A spin glass with unequal bonds on the square lattice, repeating every 24 sites

The infinite square lattice consists of the integer points (x, y), with metric R² = x² + y². Spins σ = ±1 have H = −Σ J σσ′, with bonds on the pairs at R² = 1. The couplings have periods (6,0) and (0,4). Counting x from 0 along each row, the rows y = 0 to 3 of a cell are abcdef, ghijkl, mnopqr, stuvwx. Two letters name a bond, which may cross into the next cell. Unless listed, J = 1.

Sample 1: J = −1 on af, bc, ci, dj, fl, io, kl, mr, no, tu, vw; J = −2 on bt; J = 2 on ag, cd, de, gm, kq, ms, op, pq, qr; J = −3 on ij, lr, uv; J = 3 on ek, fx, gl, jk, jp, pv, st, sx.
Sample 2: J = −1 on cd, cu, ek, io, jp, lr, mn, mr, pv, st, uv, vw; J = −2 on dj; J = 2 on bt, gh, hi, ms, ou; J = −3 on af, qw; J = 3 on ab, ci, fx, kl, kq, no, nt, pq.
Sample 3: J = −1 on ew, io, jk, kl, kq, qw, rx; J = −2 on cd, dv, fx, pv; J = 2 on bh, dj, ef, fl, hn, jp, lr, qr, sx, tu; J = −3 on ag, gl, mr, ou; J = 3 on af, bc, bt, cu, mn, nt, uv, vw.
Sample 4: J = −1 on dj, fx, hn, lr, ms, nt, ou, tu; J = −2 on hi, io, no, st, wx; J = 2 on cu, gl, kq, mn, pq; J = −3 on sx, vw; J = 3 on af, bt, ew, kl, mr, op, rx.

Bound each sample's ground-state energy per cell, E₀, over all configurations of the infinite lattice.

Per cell, E = −S + 2W, where S is the sum of the strengths |J|, and W is that sum over the broken (positive) terms. A loop with a negative product of J is frustrated: it must break a bond. If such loops are weighted so that those through each term add to at most its strength, their total weight is at most W. Those tried here repeat no letter, and loops must close in the infinite lattice.

Sample 1 has S = 80. Its shortest candidates have 4 terms (abts, afxs, bcut, cdji, cdvu, dekj, dewv, mrxs, opvu, pqwv), and the best weights give W ≥ 6. Breaking as, cu, dj, mr, ou, vw in every cell would pay for these, but gives glrxsm no break. Allowing up to 6 terms (28 candidates) gives 7.
The certificate puts weight 1 on afxs, cdvu, dekj, mrxs, opvu, pqwv, nopvut. So E₀ ≥ −80 + 2·7 = −66.
Setting σ = +1 only on c, d, e, f, j, k, o, p, q, r, v, and reversing all spins with each step of (0,4), breaks as, dj, dv, ou, qw, rx, tu, so W = 7 and E₀ = −66. The shortest loops proved 86% of W.

Sample 2 has S = 74. Its shortest candidates have 4 terms (abts, aflg, afxs, bcut, cdvu, dewv, eflk, ghnm, hion, jkqp, klrq, mrxs, pqwv, qrxw), and the best weights give W ≥ 8. Breaking as, cu, fl, hn, jk, mr, qr, vw in every cell would pay for these, but gives dekqpj no break. Allowing up to 6 terms (40 candidates) gives 9.
The certificate puts weight 1 on abts, aflg, cdvu, ghnm, klrq, mrxs, pqwv, dekqpj, ijkqpo. So E₀ ≥ −74 + 2·9 = −56.
Setting σ = +1 only on d, e, f, m, s, v, w, x breaks as, cu, fl, gm, io, jp, lr, rx, vw, so W = 9 and E₀ = −56. The shortest loops proved 89% of W. A ground state can break terms with spare strength only at zero density, and here these are ab, af, bc, bh, bt, ci, dj, ef, ew, fx, gh, hi, kl, ms, no, nt, ou, qw, tu, wx.

Sample 3 has S = 86. Its shortest candidates have 4 terms (abhg, afxs, cdji, dekj, eflk, hion, ijpo, nout), and the best weights give W ≥ 5.
The certificate puts weight 1 on abhg, afxs, cdji, eflk, nout. So E₀ ≥ −86 + 2·5 = −76.
Setting σ = +1 only on a, d, e, f, j, l, o, p, q, r breaks ab, as, ek, ij, no, so W = 5 and E₀ = −76.

Sample 4 has S = 76. Its shortest candidates have 4 terms (abts, bcih, bcut, cdji, dekj, dewv, ghnm, glrm, ijpo, klrq, mnts, opvu, pqwv, qrxw), and the best weights give W ≥ 8.
The certificate puts weight 1 on abts, bcut, dewv, ghnm, ijpo, mnts, opvu, qrxw. So E₀ ≥ −76 + 2·8 = −60.
Setting σ = +1 only on c, d, i, m, n, r, u, v, x breaks bc, de, gm, ij, pv, qr, st, so W = 8 and E₀ = −60.

All this took 0.3 s, with the cell's loops already listed.